Temple's inequality by Wick ordering in three dimensions

(a) A particle in three dimensions has H = −∇² + V with V = 2x⁴ + y⁴/2 + y²z² + 4x² − xz/10 + 4z² (ħ²/2m = 1). E₀ is its lowest energy. Enclose E₀ from the mean and variance of H in a Gaussian.
(b) As in (a), with V = 2x⁴ + y⁴/2 + y²z² + 4x² − xz/10 + y² + 4z².
(c) As in (a), with V = 2x⁴ + y⁴/2 + y²z² + 4x² − xz/10 + 4y² + 4z².

Bounds are rounded outwards (lower ones down, upper ones up), and energy variances are rounded up. Gaps and percentages come from the rounded numbers as printed.

(a) The ground state is unchanged by every reversal of coordinates that keeps V; let E₁ be the next such level. With V₀ = 49x²/9 + 16y²/9 + 25z²/9,
  V − V₀ = 2(x² − 4/9)² + (1/2)(y² − 16/9)² + y²z² + (1/3)(x − 3z/20)² + 4373z²/3600 − 160/81
V₀'s first such excited state is the one that grows as y² times its Gaussian, at 7/3 + 4/3 + 5/3 + 8/3 + 8/3 = 32/3, so E₁ ≥ 32/3 − 160/81 > 43/5 = ρ. If E₁ ≥ ρ, then (H − E₀)(H − ρ) ≥ 0, so a state of mean energy η < ρ and variance σ² gives Temple's bounds η − σ²/(ρ − η) ≤ E₀ ≤ η.

If a Gaussian φ² gives x the variance α, the Wick powers :x²: = x² − α, :x³: = x³ − 3αx and :x⁴: = x⁴ − 6αx² + 3α² are orthogonal, with ⟨(:xⁿ:)²⟩ = n!αⁿ. Mixed powers are their products. In them, the constant term of Hφ/φ is η and the rest gives σ².

Take φ = e^(−3x²/2 − y²/2 − z²), with variances (1/6, 1/2, 1/4). Then
  Hφ/φ = 2x⁴ + y⁴/2 + y²z² − 5x² − xz/10 − y² + 6
    = 2:x⁴: + (1/2):y⁴: + :y²z²: − 3:x²: − (1/10):xz: + (3/4):y²: + (1/2):z²: + 16/3
  σ² = 2²(1/54) + (1/2)²(3/2) + (1/16) + 3²(1/18) + (1/10)²(1/24) + (3/4)²(1/2) + (1/2)²(1/8) ≤ 1.33
with 38% of that from :x²:. So η = 16/3 and E₀ ≥ 16/3 − 1.33/(43/5 − 16/3) = 2069/420 > 4.926.

Take φ = e^(−4x²/3 − 2y²/3 − z²), with variances (3/16, 3/8, 1/4). Then
  Hφ/φ = 2x⁴ + y⁴/2 + y²z² − 28x²/9 − xz/10 − 16y²/9 + 6
    = 2:x⁴: + (1/2):y⁴: + :y²z²: − (31/36):x²: − (1/10):xz: − (29/72):y²: + (3/8):z²: + 337/64
  σ² = 2²(243/8192) + (1/2)²(243/512) + (9/256) + (31/36)²(9/128) + (1/10)²(3/64) + (29/72)²(9/32) + (3/8)²(1/8) ≤ 0.389
with 31% of that from :x⁴:. So η = 337/64 and E₀ ≥ 337/64 − 0.389/(43/5 − 337/64) > 5.148.

So 5.148 ≤ E₀ ≤ 5.266, a gap of 2.3% of the zero-point energy. Numerically (uncertified) E₀ ≈ 5.2302. On the same scale the lower bounds 4.926 and 5.148 miss it by 5.8% and 1.6%, and the upper bounds 5.334 and 5.266 by 2.0% and 0.68%.

(b) With V₀ = 49x²/9 + 25y²/9 + 25z²/9,
  V − V₀ = 2(x² − 4/9)² + (1/2)(y² − 16/9)² + y²z² + (1/3)(x − 3z/20)² + 4373z²/3600 − 160/81
V₀'s first such excited state is the one that grows as y² times its Gaussian, at 7/3 + 5/3 + 5/3 + 10/3 + 10/3 = 37/3, so E₁ ≥ 37/3 − 160/81 > 103/10 = ρ.

Take φ = e^(−3x²/2 − y² − z²), with variances (1/6, 1/4, 1/4). Then
  Hφ/φ = 2x⁴ + y⁴/2 + y²z² − 5x² − xz/10 − 3y² + 7
    = 2:x⁴: + (1/2):y⁴: + :y²z²: − 3:x²: − (1/10):xz: − 2:y²: + (1/4):z²: + 551/96
  σ² = 2²(1/54) + (1/2)²(3/32) + (1/64) + 3²(1/18) + (1/10)²(1/24) + 2²(1/8) + (1/4)²(1/8) ≤ 1.13
with 44% of that from :x²:. So η = 551/96 and E₀ ≥ 551/96 − 1.13/(103/10 − 551/96) > 5.491.

Take φ = e^(−5x²/4 − 3y²/4 − z²), with variances (1/5, 1/3, 1/4). Then
  Hφ/φ = 2x⁴ + y⁴/2 + y²z² − 9x²/4 − xz/10 − 5y²/4 + 6
    = 2:x⁴: + (1/2):y⁴: + :y²z²: + (3/20):x²: − (1/10):xz: + (1/3):z²: + 1687/300
  σ² = 2²(24/625) + (1/2)²(8/27) + (1/36) + (3/20)²(2/25) + (1/10)²(1/20) + (1/3)²(1/8) ≤ 0.272
with 56% of that from :x⁴:. So η = 1687/300 and E₀ ≥ 1687/300 − 0.272/(103/10 − 1687/300) > 5.565.

So 5.565 ≤ E₀ ≤ 5.624, a gap of 1.1% of the zero-point energy. Numerically (uncertified) E₀ ≈ 5.6088. On the same scale the lower bounds 5.491 and 5.565 miss it by 2.1% and 0.78%, and the upper bounds 5.740 and 5.624 by 2.3% and 0.27%.

(c) With V₀ = 169x²/36 + 4y² + 121z²/36,
  V − V₀ = 2(x² − y²/4 − 61/144)² + (3/8)(y² − 61/108)² + x²y² + y²z² + (x − z/20)² + 2291z²/3600 − 3721/7776
V₀'s first such excited state is the one that grows as z² times its Gaussian, at 13/6 + 2 + 11/6 + 11/3 + 11/3 = 40/3, so E₁ ≥ 40/3 − 3721/7776 > 64/5 = ρ.

Take φ = e^(−3x²/2 − y² − z²), with variances (1/6, 1/4, 1/4). Then
  Hφ/φ = 2x⁴ + y⁴/2 + y²z² − 5x² − xz/10 + 7
    = 2:x⁴: + (1/2):y⁴: + :y²z²: − 3:x²: − (1/10):xz: + :y²: + (1/4):z²: + 623/96
  σ² = 2²(1/54) + (1/2)²(3/32) + (1/64) + 3²(1/18) + (1/10)²(1/24) + (1/8) + (1/4)²(1/8) ≤ 0.747
with 67% of that from :x²:. So η = 623/96 and E₀ ≥ 623/96 − 0.747/(64/5 − 623/96) > 6.371.

Take φ = e^(−5x²/4 − 9y²/8 − z²), with variances (1/5, 2/9, 1/4). Then
  Hφ/φ = 2x⁴ + y⁴/2 + y²z² − 9x²/4 − xz/10 − 17y²/16 + 27/4
    = 2:x⁴: + (1/2):y⁴: + :y²z²: + (3/20):x²: − (1/10):xz: − (7/48):y²: + (2/9):z²: + 34741/5400
  σ² = 2²(24/625) + (1/2)²(128/2187) + (1/81) + (3/20)²(2/25) + (1/10)²(1/20) + (7/48)²(8/81) + (2/9)²(1/8) ≤ 0.192
with 80% of that from :x⁴:. So η = 34741/5400 and E₀ ≥ 34741/5400 − 0.192/(64/5 − 34741/5400) > 6.403.

So 6.403 ≤ E₀ ≤ 6.434, a gap of 0.48% of the zero-point energy. Numerically (uncertified) E₀ ≈ 6.4248. On the same scale the lower bounds 6.371 and 6.403 miss it by 0.84% and 0.34%, and the upper bounds 6.490 and 6.434 by 1.0% and 0.14%.